The equation of state of the ionic Hubbard model on the diamond-decorated square lattice

Spin-½ electrons move on an infinite two-dimensional lattice with sites A, B, C, D and E in each cell. Each cell's bonds, with the far end's cell offset in brackets, are A–B, A–C, A–D, A–E, B–A(1,0), C–A(1,0), D–A(0,1), E–A(0,1). Coordination numbers are 8 for A, and 2 for B, C, D and E.

  H = −Σ_bonds t T_ij + Σ_sites [U d_i + ε n_i],

with T_ij = Σ_σ (c†_iσ c_jσ + h.c.), n_i = n_i↑ + n_i↓ and d_i = n_i↑ n_i↓. Here t = 1 and U = 10; ε = −1 on A; ε = 1 on B, C, D and E. Let e(n) be the ground-state energy per site at n electrons per site. What do bounds on it prove about the chemical potential, the charge gap at n = 4/5 and phase separation?

Bounds are rounded outwards (lower ones down, upper ones up), and the lines' intercepts down. Percentages come from the printed numbers.

Lower bounds come from Anderson's argument. In a symmetry-averaged state equivalent terms have equal means, so one cell of H − μ Σ n_i has the same mean as any cluster operator h with the same total coefficient for each type of term. That mean is at least the lowest level of h over all particle numbers. The equivalent sites are B ~ C ~ D ~ E. The coefficients are optimized on the sites A00 B00 C00 A10, and then on A01 B01 C01 A10 D10 E10 A11 B11, there with T_ij and S_i·S_j allowed on further pairs (S_i the spin at i), in 10 s a point. Sites are named by position, so B10 is site B of cell (1,0). Upper bounds are from mean-field states or strips in matrix-product states of bond dimension up to 64. The gap between the two is given relative to the energy that the upper bound gains over uncorrelated sites, filled at random so as to minimize just the on-site terms.

At n = 4/5, with sites numbered from 1 as listed, the coefficients on four sites, at μ = 1.99, round to
  h = −8(T_12 + T_13 + T_24 + T_34)/4 + 10(d_1 + d_4)/2 + 40(d_2 + d_3)/2 − 2.99(n_1 + n_4)/2 − 3.96(n_2 + n_3)/2.
With 0, 1, 2, … electrons the lowest levels are about 0.00, −5.74, −10.19, −10.727, −10.729, −7.36, −1.09, 17.05, 36.10. The proved minimum gives e ≥ [−10.7294 + 1.99 × 4]/5 ≥ −0.554.

The table's other lower bounds, including all those on 8 sites, come from separate certificates that are not shown. Unless stated otherwise, what follows uses the better lower bound in each row. Each certificate holds at every density, as a line of slope μ below e(n).
n | lower bound, 4 sites | lower bound, 8 sites | upper bound | uncorrelated sites | gap | the better bound's line
1/5 | −0.750 | −0.720 | −0.603 | −0.200 | 29% | −0.28 − 2.204n
2/5 | −1.145 | −0.905 | −0.634 | 0 | 43% | −0.951 + 0.115n
4/5 | −0.554 | −0.376 | −0.120 | 0.400 | 49% | −1.999 + 2.028n
1 | −0.036 | 0.144 | 0.287 | 0.600 | 46% | −5.408 + 5.552n
6/5 | 1.640 | 1.801 | 1.969 | 2.400 | 39% | −9.155 + 9.13n
8/5 | 5.786 | 6.009 | 6.268 | 6.800 | 49% | −12.159 + 11.355n
9/5 | 8.379 | 8.428 | 8.592 | 9.000 | 40% | −15.856 + 13.491n
Exactly, e(0) = 0 and e(2) = 11.2.

Since e is convex, its slopes on either side of n lie between those of any chords to a lower and a higher density. The best chords give:
  n = 1/5: μ ≥ (−0.720 − 0)/0.2 ≥ −3.60 and μ ≤ (−0.634 + 0.720)/0.2 ≤ 0.43
  n = 2/5: μ ≥ (−0.905 + 0.603)/0.2 ≥ −1.51 and μ ≤ (−0.120 + 0.905)/0.4 ≤ 1.97
  n = 4/5: μ ≥ (−0.376 + 0.634)/0.4 ≥ 0.64 and μ ≤ (0.287 + 0.376)/0.2 ≤ 3.32
  n = 1: μ ≥ (0.144 + 0.120)/0.2 ≥ 1.32 and μ ≤ (1.969 − 0.144)/0.2 ≤ 9.13
  n = 6/5: μ ≥ (1.801 − 0.287)/0.2 ≥ 7.57 and μ ≤ (6.268 − 1.801)/0.4 ≤ 11.17
  n = 8/5: μ ≥ (6.009 − 1.969)/0.4 ≥ 10.10 and μ ≤ (8.592 − 6.009)/0.2 ≤ 12.92
  n = 9/5: μ ≥ (8.428 − 6.268)/0.2 ≥ 10.80 and μ ≤ (11.2 − 8.428)/0.2 ≤ 13.86
The charge gap at n = 4/5, the jump of the slope, is at most 3.32 − 0.64 = 2.68. Chords cannot show that it is positive.

If two densities coexist, e is linear between them. That rules out these pairs, and any that enclose them:
  0 and 2/5: mixed with weights 1/2 and 1/2, they have energy at least −0.453, but e(1/5) ≤ −0.603;
  1/5 and 4/5: mixed with weights 2/3 and 1/3, they have energy at least −0.606, but e(2/5) ≤ −0.634;
  4/5 and 6/5: mixed with weights 1/2 and 1/2, they have energy at least 0.712, but e(1) ≤ 0.287;
  1 and 8/5: mixed with weights 2/3 and 1/3, they have energy at least 2.099, but e(6/5) ≤ 1.969;
  8/5 and 2: mixed with weights 1/2 and 1/2, they have energy at least 8.604, but e(9/5) ≤ 8.592.

At a given μ the density minimizes e − μn. A line a + sn and a trial value Φ of e − μn then require a + (s − μ)n ≤ Φ.
  At μ = 1 the state with n = 2/5 reaches −1.034, so n ≥ (−1.034 + 0.280)/(−2.204 − 1) ≥ 0.23 and n ≤ (−1.034 + 1.999)/(2.028 − 1) ≤ 0.94.
  At μ = 4 the state with n = 1 reaches −3.713, so n ≥ (−3.713 + 1.999)/(2.028 − 4) ≥ 0.86 and n ≤ (−3.713 + 9.155)/(9.13 − 4) ≤ 1.07.
  At μ = 7 the state with n = 1 reaches −6.713, so n ≥ (−6.713 + 1.999)/(2.028 − 7) ≥ 0.94 and n ≤ (−6.713 + 9.155)/(9.13 − 7) ≤ 1.15.
  At μ = 10.5 the state with n = 6/5 reaches −10.631, so n ≥ (−10.631 + 9.155)/(9.13 − 10.5) ≥ 1.07 and n ≤ (−10.631 + 15.856)/(13.491 − 10.5) ≤ 1.75.